A relativistic kinetic energy with a quadratic-plus-cubic potential on the line

(a) A particle on the line has H = √(p² + M²) + V with M = 0 and V = |x|³ − x² (ħ = c = 1). Enclose its lowest energy E₀ among odd states.
(b) As in (a), with V = 2|x|³ − x².
(c) As in (a), with V = 4|x|³ − x².

Bounds are rounded outwards (lower ones down, upper ones up), and Kato's constant is rounded down. Gaps and percentages come from the rounded numbers as printed.

(a) Writing ψ = xf(|x|) makes f a radial function in 3 dimensions, on which |p| acts as it does there. As e^(−t|p|) preserves positivity, Barta's |p| ≥ (|p|φ)/φ holds for φ > 0. On the Poisson kernel b(b² + x²)^(−2), and on its integral over b, |p| acts as −∂/∂b. Take x > 0, since all terms are even.

Kato's inequality has the constant 2/π > 5/8 here, so |p| ≥ (5/8)/x. With U = V + (5/8)/x,
  x(U − 3/5) = x⁴ − x³ − 3x/5 + 5/8 = (x² − x/2 − 5/12)² + (7/12)(x − 61/70)² + 53/6300 ≥ 0
so E₀ ≥ 3/5 = 0.6.

φ = (1 + x²)^(−1) gives |p| ≥ 2/(1 + x²). With U = V + 2/(1 + x²),
  (x² + 1)(U − 1) = x⁵ − x⁴ + x³ − 2x² + 1 = (x − 1)²(x³ + x² + 2x + 1) ≥ 0
so E₀ ≥ 1.

φ = (9/4 + x²)^(−2) gives |p| ≥ (9/2 − 2x²/3)/(9/4 + x²). With U = V + (9/2 − 2x²/3)/(9/4 + x²),
  (4x² + 9)(U − 7/6) = 4x⁵ − 4x⁴ + 9x³ − 49x²/3 + 15/2 = (x − 1)²(4x³ + 4x² + 13x + 3/2) + (25/6)(x − 6/5)² ≥ 0
so E₀ ≥ 7/6 > 1.166.

Upper bound. The state f = e^(−a²x²/2) has ⟨H⟩ = 2a/√π + 4/(√π·a³) − 3/(2a²). That is least near a = 1.27, and a = 4/3 gives E₀ ≤ 8/(3√π) + 27/(16√π) − 27/32 < 1.613.

So 1.166 ≤ E₀ ≤ 1.613, a gap of 26% of the height above M + min V (1.74). Numerically (uncertified) E₀ ≈ 1.5926. On the same scale the lower bounds 0.600, 1.000 and 1.166 miss it by 57%, 34% and 25%, and the upper by 1.2%.

(b) Kato's inequality has the constant 2/π > 5/8 here, so |p| ≥ (5/8)/x. With U = V + (5/8)/x,
  x(U − 28/27) = 2x⁴ − x³ − 28x/27 + 5/8 = (x − 2/3)²(2x² + 5x/3 + 4/3) + 7/216 ≥ 0
so E₀ ≥ 28/27 > 1.037.

φ = (1 + x²)^(−1) gives |p| ≥ 2/(1 + x²). With U = V + 2/(1 + x²),
  (x² + 1)(U − 3/2) = 2x⁵ − x⁴ + 2x³ − 5x²/2 + 1/2 = (x − 2/3)²(2x³ + 5x²/3 + 10x/3 + 9/8) + 17x²/216 + x/54 ≥ 0
so E₀ ≥ 3/2 = 1.5.

φ = (1 + x²)^(−2) gives |p| ≥ (3 − x²)/(1 + x²). With U = V + (3 − x²)/(1 + x²),
  (x² + 1)(U − 29/16) = 2x⁵ − x⁴ + 2x³ − 61x²/16 + 19/16 = x(x − 5/6)²(2x² + 7x/3 + 9/2) + (893/432)(x − 675/893)² + 23/3572 ≥ 0
so E₀ ≥ 29/16 > 1.812.

Upper bound. The state f = e^(−a²x²/2) has ⟨H⟩ = 2a/√π + 8/(√π·a³) − 3/(2a²). That is least near a = 1.66, and a = 5/3 gives E₀ ≤ 10/(3√π) + 216/(125√π) − 27/50 < 2.316.

So 1.812 ≤ E₀ ≤ 2.316, a gap of 21% of the height above M + min V (2.35). Numerically (uncertified) E₀ ≈ 2.3101. On the same scale the lower bounds 1.037, 1.500 and 1.812 miss it by 54%, 34% and 21%, and the upper by 0.25%.

(c) Kato's inequality has the constant 2/π > 5/8 here, so |p| ≥ (5/8)/x. With U = V + (5/8)/x,
  x(U − 29/20) = 4x⁴ − x³ − 29x/20 + 5/8 = x(x − 1/2)²(4x + 3) + 2(x − 11/20)² + 1/50 ≥ 0
so E₀ ≥ 29/20 = 1.45.

φ = (1/4 + x²)^(−1) gives |p| ≥ 1/(1/4 + x²). With U = V + 1/(1/4 + x²),
  (4x² + 1)(U − 107/50) = 16x⁵ − 4x⁴ + 4x³ − 239x²/25 + 93/50 = (x − 3/5)²(16x³ + 76x²/5 + 412x/25 + 343/125) + 2(x − 33/50)² + 3/3125 ≥ 0
so E₀ ≥ 107/50 = 2.14.

φ = (1 + x²)^(−2) gives |p| ≥ (3 − x²)/(1 + x²). With U = V + (3 − x²)/(1 + x²),
  (x² + 1)(U − 12/5) = 4x⁵ − x⁴ + 4x³ − 22x²/5 + 3/5 = (x − 3/5)²(4x³ + 19x²/5 + 178x/25 + 47/125) + (12/5)(x − 11/25)² ≥ 0
so E₀ ≥ 12/5 = 2.4.

Upper bound. The state f = e^(−a²x²/2) has ⟨H⟩ = 2a/√π + 16/(√π·a³) − 3/(2a²). That is least near a = 2.07, and a = 2 gives E₀ ≤ 4/√π + 2/√π − 3/8 = 6/√π − 3/8 < 3.011.

So 2.400 ≤ E₀ ≤ 3.011, a gap of 20% of the height above M + min V (3.01). Numerically (uncertified) E₀ ≈ 2.9998. On the same scale the lower bounds 1.450, 2.140 and 2.400 miss it by 51%, 29% and 20%, and the upper by 0.37%.